Dicke model of 20 qubits

N = 20 qubits with Pauli matrices X, Y, Z couple to an untruncated mode through q = a + a† and y = ΣXᵢ/√N. In units of a's quantum,
H = a†a + 0.25ΣZᵢ + 0.5qy.
Enclose the ground energy E over all spin sectors, and ⟨q²⟩.

Bounds are rounded outwards (lower ones down, upper ones up), and product states' energies are rounded up. Gaps come from the printed numbers.

With |A|² = A†A, a†a = |a − a†|²/4 + q²/4 − 1/2, so the commuting coordinates x = (q, y) have the potential xᵀKx/4, with K = [1, 1; 1, 0]. The qubits' splitting is Δ = 0.5. If their total spin were an oscillator (Holstein–Primakoff), the squared frequencies would be the eigenvalues of diag(1, 0.5)(K + diag(0, 0.5)), so z² − 1.25z − 0.25 = 0 and z ≈ −0.175, 1.43. A negative root means that ⟨X⟩ = 0 is unstable at large N, so there is no estimate. A product state with ⟨X⟩ = 0.866, and each mode in its best Gaussian state, gives E ≤ −6.2499. Ritz's method on 1701 permutation-symmetric states about ⟨X⟩ = 0 gives E ≤ −6.2862, a gain of C ≈ 0.0363.

From below, subtract |A|²/4 for one operator A on each mode and each qubit, as if the ground state were a Gaussian in x.
For a: A = (a − a†) + 0.963q + 0.958y. Its commutator leaves (0.963 − 1)/2 = −0.0185.
For a qubit: A = −icY + 1.001(X − y/√20) + (0.267q + 0.284y)/√20. Its own X has the weight 1.001 + (0.284 − 1.001)/20 = 0.96515, so c = 0.5/0.96515 ≈ 0.518054 makes the commutator supply 0.25Z. In the sum over the group, Σ(X − y/√N)² = N − y² and its cross terms cancel, so the group costs 20(c² + 1.001²)/4 ≤ 6.352.
Let W's rows be the linear forms in x that end each A. What is left of K is
K + diag(0, 1.001²) − WᵀW = [0.001342, 0.001618; 0.001618, 0.003581].
That is positive semidefinite, with the nonzero pivots 0.0013, 0.0016, so E ≥ −0.0185 − 6.352 = −6.3705.

With more digits, and with parts of W left out:
restriction | lower bound | gap/C | time
no x in the mode's A (adiabatic) | −6.751 | 13 | 9 ms
W diagonal | −6.867 | 16 | 8 ms
no q in the qubits' A | −6.384 | 2.7 | 8 ms
no y in the mode's A | −6.734 | 12 | 8 ms
no restriction | −6.3639 | 2.1 | 8 ms

Re-optimized squares give H + 0.05q² ≥ −5.7525 and H − 0.05q² ≥ −7.3959. Subtracting E ≤ −6.2862 and dividing shows 10.674 ≤ ⟨q²⟩ ≤ 22.194 in the ground state, where a's vacuum has 1.

With one thing changed, and C taken afresh in each row:
change | product state's ⟨X⟩ | its energy | oscillator estimate | E | gap/C
mode–qubit couplings × 0.25 | 0 | −5.0000000 | −5.0108427 | [−5.0108244, −5.0108208] | 3.3e-4
× 0.5 | 0 | −5.00000 | −5.05052 | [−5.04994, −5.04979] | 0.0030
× 0.75 | 0.458 | −5.034 | unstable | [−5.197, −5.178] | 0.13
× 1.5 | 0.975 | −11.8055 | unstable | [−11.8614, −11.8145] | 5.2
× 2 | 0.992 | −20.3124 | unstable | [−20.3450, −20.3157] | 8.9
each N × 4 | 0.866 | −24.999 | unstable | [−25.111, −25.034] | 2.2
each N × 20 | 0.866 | −124.999 | unstable | [−125.110, −125.034] | 2.2